A self-gravitating Bose mixture of 10 + 8 particles with masses 1 and 2

In the 3D continuum (ħ = 1), 10 bosons A of mass 1 and 8 bosons B of mass 2 attract through −g/r, with g = 1 for AA, 4 for BB and 2 for AB. Bound the lowest energy E at zero total momentum.

Final and intermediate bounds are rounded outwards (lower ones down, upper ones up). Gaps come from the printed bounds.

1. Sharing the kinetic energy. Give like pairs k = (pᵢ − pⱼ)/2, and unlike ones, with i in A, k = xpᵢ − ypⱼ, where x + y = 1. Each k is conjugate to its pair's separation, so if the kinetic energy is Σ ak², H is a sum of hydrogen atoms, each at least −g²/(4a). Let S and S′ be each species' sum of p², and ±Q its total momentum. Then Σ k² is (10S − Q²)/4 over AA, (8S′ − Q²)/4 over BB, and 8x²S + 10y²S′ + 2xyQ² over AB. Matching the kinetic energy fixes the three a. The best x below comes from a scan.
x = 1/2: (11/81)(10S − Q²)/4 + (2/81)(8S′ − Q²)/4 + (13/162)(2S + 5S′/2 + Q²/2) = S/2 + S′/4,
so E ≥ −(45·1²/(11/81) + 28·4²/(2/81) + 80·2²/(13/162))/4 ≥ −5616.
x = 2/3: (1/13)(10S − Q²)/4 + (1/13)(8S′ − Q²)/4 + (9/104)(32S/9 + 10S′/9 + 4Q²/9) = S/2 + S′/4,
so E ≥ −(45·1²/(1/13) + 28·4²/(1/13) + 80·2²/(9/104))/4 = −90961/36 ≥ −2527.
x = 3/4: (11/289)(10S − Q²)/4 + (28/289)(8S′ − Q²)/4 + (26/289)(9S/2 + 5S′/8 + 3Q²/8) = S/2 + S′/4,
so E ≥ −(45·1²/(11/289) + 28·4²/(28/289) + 80·2²/(26/289))/4 ≥ −2341.

2. Local energy. For ψ > 0, E is at least the least Hψ/ψ (Barta). Take a product of e^(−cr) over pairs, with c = μg and μ the reduced mass. Every 1/r cancels, each pair leaves −c²/(2μ), and each angle leaves −w cos θ, with w the product of the corner's two c over its mass. Maximize each triangle's three angles together. With unit vectors eᵢ along the opposite sides, taken round the triangle, Σ wᵢ cos θᵢ = w₁w₂w₃(Σ 1/wᵢ² − |Σ eᵢ/wᵢ|²)/2. Drop the square, unless one 1/w outweighs the other two: then the maximum is on a line, the two larger w less the smallest. Here c = 1/2 for AA, 4 for BB and 4/3 for AB, and the pairs leave −45·(1/4) − 28·8 − 80·(4/3) = −4103/12.
120 triangles AAA: w = 1/4, 1/4, 1/4 give at most 3·(1/4)/2 = 0.375
360 triangles AAB: w = 2/3, 2/3, 8/9 give at most ((8/9)·(2/3)/(2/3) + (8/9)·(2/3)/(2/3) + (2/3)·(2/3)/(8/9))/2 ≤ 1.139
280 triangles ABB: w = 16/9, 8/3, 8/3 give at most ((8/3)·(8/3)/(16/9) + (8/3)·(16/9)/(8/3) + (8/3)·(16/9)/(8/3))/2 ≤ 3.778
56 triangles BBB: w = 8, 8, 8 give at most 3·8/2 = 12
So E ≥ −4103/12 − 120·0.375 − 360·1.139 − 280·3.778 − 56·12 ≥ −2527.

3. Product states. Any state bounds E from above, by −V²/(4T) after the best dilation, where V is its attraction and T its kinetic energy less the centre of mass's. N particles of mass m add N(1/m − 1/26)⟨p²⟩/2 to T. Clouds from e^(−ar) and e^(−br) have ⟨1/r₁₂⟩ = ab(a² + 3ab + b²)/(a + b)³, which is 5a/8 at a = b. For e^(−ar²/2) and e^(−br²/2) it's 2√(ab/(π(a + b))). T is 125/26 of an A's ⟨p²⟩ plus 24/13 of a B's.
With A in e^(−r) and B in e^(−2r), T = 125/26 + (24/13)·4 = 317/26 and V = 45·5·1/8 + 112·5·2/8 + 160·2·(1² + 3·2 + 2²)/3³ ≥ 298.49. So E ≤ −298.49²/(4·(317/26)) ≤ −1826.
With A in e^(−3r²/2) and B in e^(−5r²), T = 1.5·((125/26)·3 + (24/13)·10) = 2565/52 and V = (2/√π)(45·√(3/2) + 112·√5 + 160·√(30/13)) ≥ 619.04. So E ≤ −619.04²/(4·(2565/52)) ≤ −1942.

Result: −2341 ≤ E ≤ −1942. Relative to the trial state's total binding, 1942, the gaps are 189% (shared kinetic energy at x = 1/2), 30.1% (shared kinetic energy at x = 2/3), 20.5% (shared kinetic energy at x = 3/4) and 30.1% (local energy). Alone, each species' energy is at least −N²(N − 1)mg²/16 (Hall–Post), or −225/4 − 896 in all, so mixing gains at least 989.

Second case. 10 bosons A of mass 1 and 8 bosons B of mass 2 attract through −g/r, with g = 1 for AA, 1 for BB and 1 for AB.

1. Sharing the kinetic energy.
x = 1/2: (11/81)(10S − Q²)/4 + (2/81)(8S′ − Q²)/4 + (13/162)(2S + 5S′/2 + Q²/2) = S/2 + S′/4,
so E ≥ −(45·1²/(11/81) + 28·1²/(2/81) + 80·1²/(13/162))/4 ≥ −615.6.
x = 2/3: (1/13)(10S − Q²)/4 + (1/13)(8S′ − Q²)/4 + (9/104)(32S/9 + 10S′/9 + 4Q²/9) = S/2 + S′/4,
so E ≥ −(45·1²/(1/13) + 28·1²/(1/13) + 80·1²/(9/104))/4 = −16861/36 ≥ −468.4.
x = 5/8: (23/245)(10S − Q²)/4 + (16/245)(8S′ − Q²)/4 + (104/1225)(25S/8 + 45S′/32 + 15Q²/32) = S/2 + S′/4,
so E ≥ −(45·1²/(23/245) + 28·1²/(16/245) + 80·1²/(104/1225))/4 ≥ −462.7.

2. Local energy. Here c = 1/2 for AA, 1 for BB and 2/3 for AB, and the pairs leave −45·(1/4) − 28·(1/2) − 80·(1/3) = −623/12.
120 triangles AAA: w = 1/4, 1/4, 1/4 give at most 3·(1/4)/2 = 0.375
360 triangles AAB: w = 1/3, 1/3, 2/9 give at most ((1/3)·(1/3)/(2/9) + (1/3)·(2/9)/(1/3) + (1/3)·(2/9)/(1/3))/2 ≤ 0.4723
280 triangles ABB: w = 4/9, 1/3, 1/3 give at most ((4/9)·(1/3)/(1/3) + (4/9)·(1/3)/(1/3) + (1/3)·(1/3)/(4/9))/2 ≤ 0.5695
56 triangles BBB: w = 1/2, 1/2, 1/2 give at most 3·(1/2)/2 = 0.75
So E ≥ −623/12 − 120·0.375 − 360·0.4723 − 280·0.5695 − 56·0.75 ≥ −468.5.

3. Product states. T is 125/26 of an A's ⟨p²⟩ plus 24/13 of a B's.
With A in e^(−5r) and B in e^(−7r), T = (125/26)·25 + (24/13)·49 = 5477/26 and V = 45·5·5/8 + 28·5·7/8 + 80·5·7·(5² + 3·5·7 + 7²)/12³ ≥ 553.17. So E ≤ −553.17²/(4·(5477/26)) ≤ −363.1.
With A in e^(−2r²) and B in e^(−7r²/2), T = 1.5·((125/26)·4 + (24/13)·7) = 627/13 and V = (2/√π)(45·√2 + 28·√(7/2) + 80·√(28/11)) ≥ 274.93. So E ≤ −274.93²/(4·(627/13)) ≤ −391.7.

Result: −462.7 ≤ E ≤ −391.7. Relative to the trial state's total binding, 391.7, the gaps are 57.2% (shared kinetic energy at x = 1/2), 19.6% (shared kinetic energy at x = 2/3), 18.1% (shared kinetic energy at x = 5/8) and 19.6% (local energy). Alone, each species' energy is at least −N²(N − 1)mg²/16 (Hall–Post), or −225/4 − 56 in all, so mixing gains at least 279.4.

Third case. 10 bosons A of mass 1 and 8 bosons B of mass 2 attract through −g/r, with g = 1 for AA, 1 for BB and 2 for AB.

1. Sharing the kinetic energy.
x = 1/2: (11/81)(10S − Q²)/4 + (2/81)(8S′ − Q²)/4 + (13/162)(2S + 5S′/2 + Q²/2) = S/2 + S′/4,
so E ≥ −(45·1²/(11/81) + 28·1²/(2/81) + 80·2²/(13/162))/4 ≥ −1364.
x = 2/3: (1/13)(10S − Q²)/4 + (1/13)(8S′ − Q²)/4 + (9/104)(32S/9 + 10S′/9 + 4Q²/9) = S/2 + S′/4,
so E ≥ −(45·1²/(1/13) + 28·1²/(1/13) + 80·2²/(9/104))/4 = −41821/36 ≥ −1162.

2. Local energy. Here c = 1/2 for AA, 1 for BB and 4/3 for AB, and the pairs leave −45·(1/4) − 28·(1/2) − 80·(4/3) = −1583/12.
120 triangles AAA: w = 1/4, 1/4, 1/4 give at most 3·(1/4)/2 = 0.375
360 triangles AAB: w = 2/3, 2/3, 8/9 give at most ((8/9)·(2/3)/(2/3) + (8/9)·(2/3)/(2/3) + (2/3)·(2/3)/(8/9))/2 ≤ 1.139
280 triangles ABB: w = 16/9, 2/3, 2/3 give at most ((16/9)·(2/3)/(2/3) + (16/9)·(2/3)/(2/3) + (2/3)·(2/3)/(16/9))/2 ≤ 1.903
56 triangles BBB: w = 1/2, 1/2, 1/2 give at most 3·(1/2)/2 = 0.75
So E ≥ −1583/12 − 120·0.375 − 360·1.139 − 280·1.903 − 56·0.75 ≥ −1162.

3. Product states. T is 125/26 of an A's ⟨p²⟩ plus 24/13 of a B's.
With A in e^(−3r) and B in e^(−4r), T = (125/26)·9 + (24/13)·16 = 1893/26 and V = 45·5·3/8 + 28·5·4/8 + 160·3·4·(3² + 3·3·4 + 4²)/7³ ≥ 495.83. So E ≤ −495.83²/(4·(1893/26)) ≤ −844.
With A in e^(−3r²/2) and B in e^(−5r²/2), T = 1.5·((125/26)·3 + (24/13)·5) = 1845/52 and V = (2/√π)(45·√(3/2) + 28·√(5/2) + 160·√(15/8)) ≥ 359.35. So E ≤ −359.35²/(4·(1845/52)) ≤ −909.

Result: −1162 ≤ E ≤ −909. Relative to the trial state's total binding, 909, the gaps are 50.1% (shared kinetic energy at x = 1/2), 27.8% (shared kinetic energy at x = 2/3) and 27.8% (local energy). Alone, each species' energy is at least −N²(N − 1)mg²/16 (Hall–Post), or −225/4 − 56 in all, so mixing gains at least 796.